Error bounds on the π population of N9 in 9H-purine

9H-Purine, C₅H₄N₄, has the SMILES c1ncc2nc[nH]c2n1, whose order numbers its heavy atoms. It is held planar, with these (y, z) in Å: C1 (0.58, −2.10), N2 (−0.76, −2.17), C3 (−1.45, −1.03), C4 (−0.78, 0.20), N5 (−1.19, 1.52), C6 (−0.07, 2.20), N7 (1.07, 1.42), C8 (0.64, 0.11), N9 (1.36, −1.01). Hydrogens lie on the outer bisectors, with C–H = 1.09 Å and N–H = 1.01 Å. Ĥ is the Coulomb Hamiltonian of 8 of its 10 valence π electrons (54 electrons in all are frozen) in 8 orbitals: π₂² π₃² π₄² π₅² of Hartree–Fock (RHF) in cc-pVDZ, and the 4 virtual π combinations closest to the STO-3G space. Its rounded integrals define a finite-basis problem, not the continuum one. Energies are in mEh, with totals counted from E(RHF) = −409.502 Eh. The Fock levels are π₂ −539 (24% on N2), π₃ −465 (26% on N5), π₄ −384, π₅ −329 (23% on C4), π₆ 171 (33% on C3), π₇ 222 (30% on C8), π₈ 290 (33% on C6) and π₉ 438 (23% on C4). Percentages are uncertified weights of orbitals on atoms and, below, of vectors in excitations i → a of the RHF determinant (only the largest are listed).

ψ is the lowest of 1764 ¹A′ states (in Cs), and A is the π population of N9, the number of electrons in its atomic orbital. Operators are projected on these states. Atomic orbitals are the valence STO-3G functions, projected on all valence π orbitals, inactive ones included, and Löwdin-orthogonalized. Enclose ⟨A⟩ in ψ from the means E, a and standard deviations σ, Δ of Ĥ, A in trial states φ: configuration interaction truncated by excitation rank. A sharp floor under the second level may be used. Bounds are rounded outwards. Widths are taken from the printed bounds; other table entries, intermediate steps and diagnostics use unrounded values.

As an exception, ratios quoted in the text come from the printed numbers. Bounds on sin θ and the margin after ± are rounded up, and the worst-case cos θ down.

The one-electron matrix of A has the rounded eigenvalues 0 (×7), 0.927, and the frozen electrons add 0.146. Filling the unrounded ones from either end with 4 pairs gives A₋ = 0.14 ≤ A ≤ A₊ = 2. Shell by shell, RHF gives 0.1459 (frozen electrons) + 2×0.1442 (π₂) + 2×0.1539 (π₃) + 2×0.2111 (π₄) + 2×0.0328 (π₅) ≈ 1.230. The determinant's Δ² = 2×0.195² (π₄ → π₆) + 2×0.166² (π₃ → π₆) + 2×0.161² (π₂ → π₆) + 2×0.158² (π₄ → π₉) + 2×0.135² (π₃ → π₉) + 2×0.134² (π₄ → π₈) + … ≈ 0.646², and its σ² = 255² is 9.1% π₄ π₅ → π₆ π₇, 4.7% π₅² → π₆² and 4.1% π₅² → π₇². The second ¹A′ level (27% π₅ → π₆), rounded down, is β = 173. A verified Cholesky factorization of Ĥ − β plus a rank-one term proves that only ψ lies below it (this step needs the whole matrix, and is not timed below).

Write ψ = φ cos θ + χ sin θ, with χ ⊥ φ. Any admixture of levels above β adds to the spread of φ's energy, so (Temple, Eckart) tan θ ≤ σ/(β − E), which for CISD is 89.00/(173 + 71.1): at worst, sin θ = 0.3426 and cos θ = 0.9394. If B ⪰ 0 has mean b in φ, Cauchy–Schwarz gives ⟨B⟩ ≥ ⟨ψ|B|φ⟩²/b ≥ (b cos θ − Δ sin θ)²/b for a positive bracket (Weinhold). Here a = 1.202 and Δ = 0.5779. For B = A − 0.14 the bracket is 1.062×0.9394 − 0.5779×0.3426 = 0.800, so ⟨A⟩ ≥ 0.14 + 0.800²/1.062 ≈ 0.74. For B = 2 − A the bracket is 0.798×0.9394 − 0.5779×0.3426 = 0.552, so ⟨A⟩ ≤ 2 − 0.552²/0.798 ≈ 1.62. Without Δ, the bound a ± (A₊ − A₋) sin θ = 1.202 ± 0.638 is 1.4 times as wide.

The same steps for each trial state, with the milliseconds taken to find it, give:
φ | dimension | ms | E | σ | a | Δ | sin θ ≤ | lower | upper
RHF | 1 | <0.1 | 0.0 | 255 | 1.230 | 0.646 | 0.828 | A₋ | A₊
CISD | 153 | 1 | −71.1 | 89.0 | 1.202 | 0.578 | 0.343 | 0.74 | 1.62
CISDT | 569 | 13 | −72.5 | 79.5 | 1.199 | 0.576 | 0.309 | 0.79 | 1.58
CISDTQ | 1195 | 170 | −76.4 | 17.0 | 1.196 | 0.568 | 0.0681 | 1.11 | 1.28
CISDTQ5 | 1611 | 420 | −76.5 | 13.0 | 1.196 | 0.568 | 0.0520 | 1.13 | 1.26
CISDTQ56 | 1747 | 460 | −76.5 | 1.25 | 1.196 | 0.567 | 0.00501 | 1.190 | 1.202

The RHF value, 1.2298, is first excluded by CISDTQ56, and that proves that correlation in this space lowers ⟨A⟩ by 0.027 to 0.040. The width at CISDTQ56 is 35% of 0.0339, the distance from RHF's 1.2298 to the uncertified true 1.1959.

Diagonalization (uncertified) gives E₀ = −76.53 and ⟨A⟩ = 1.1959, and locates the slack. For some of the trial states, the table compares the bound on sin θ that an exact E₀ would allow with the true value, and then shows what the error χ is made of and how much it changes ⟨A⟩:
φ | E − E₀ | Eckart's √((E − E₀)/(β − E₀)) | true sin θ | χ | unsigned cosine of χ and (A − a)φ | linear term, sin 2θ ⟨χ, Aφ⟩ | ⟨A⟩ − a
CISD | 5.4 | 0.15 | 0.067 | 58% quadruples | 0.080 | −0.0062 | −0.0065
CISDT | 4.0 | 0.13 | 0.055 | 88% quadruples | 0.039 | −0.0024 | −0.0028
CISDTQ | 0.13 | 0.023 | 0.0077 | 47% 6-fold excitations | 0.025 | −0.00022 | −0.00022
CISDTQ5 | 0.068 | 0.017 | 0.0054 | 96% 6-fold excitations | 0.0088 | −5.4×10⁻⁵ | −6.0×10⁻⁵
CISDTQ56 | 0.00046 | 0.0014 | 0.00037 | 65% 8-fold excitations | 0.0031 | −1.3×10⁻⁶ | −1.3×10⁻⁶

At CISDT, the bound on sin θ is 5.6 times the truth: it allows for an error only 250 above E₀, while the root-mean-square excitation is 1450. For CISDT, (A − a)φ is 92% singles and χ mainly quadruples, and taking the two as parallel overstates the linear term 26-fold.

With CISDTQ56's sin θ ≤ 0.00501, the same quantity at some other places is bounded too:
place | range | RHF | a | Δ | lower | upper
C1 | [0.06, 2] | 0.873 | 0.909 | 0.590 | 0.902 | 0.915
N2 | [0.04, 2] | 1.206 | 1.164 | 0.589 | 1.158 | 1.170
C3 | [0.06, 2] | 0.866 | 0.900 | 0.591 | 0.893 | 0.906
C4 | [0.23, 2] | 1.086 | 1.068 | 0.569 | 1.062 | 1.075
N5 | [0.18, 2] | 1.233 | 1.215 | 0.556 | 1.209 | 1.221
C6 | [0.26, 2] | 0.929 | 0.953 | 0.536 | 0.947 | 0.959
N7 | [0.58, 2] | 1.6478 | 1.6429 | 0.412 | 1.6387 | 1.6471

This proves the order {C3, C1} < C6 < C4 < N2 < N9 < N5 < N7.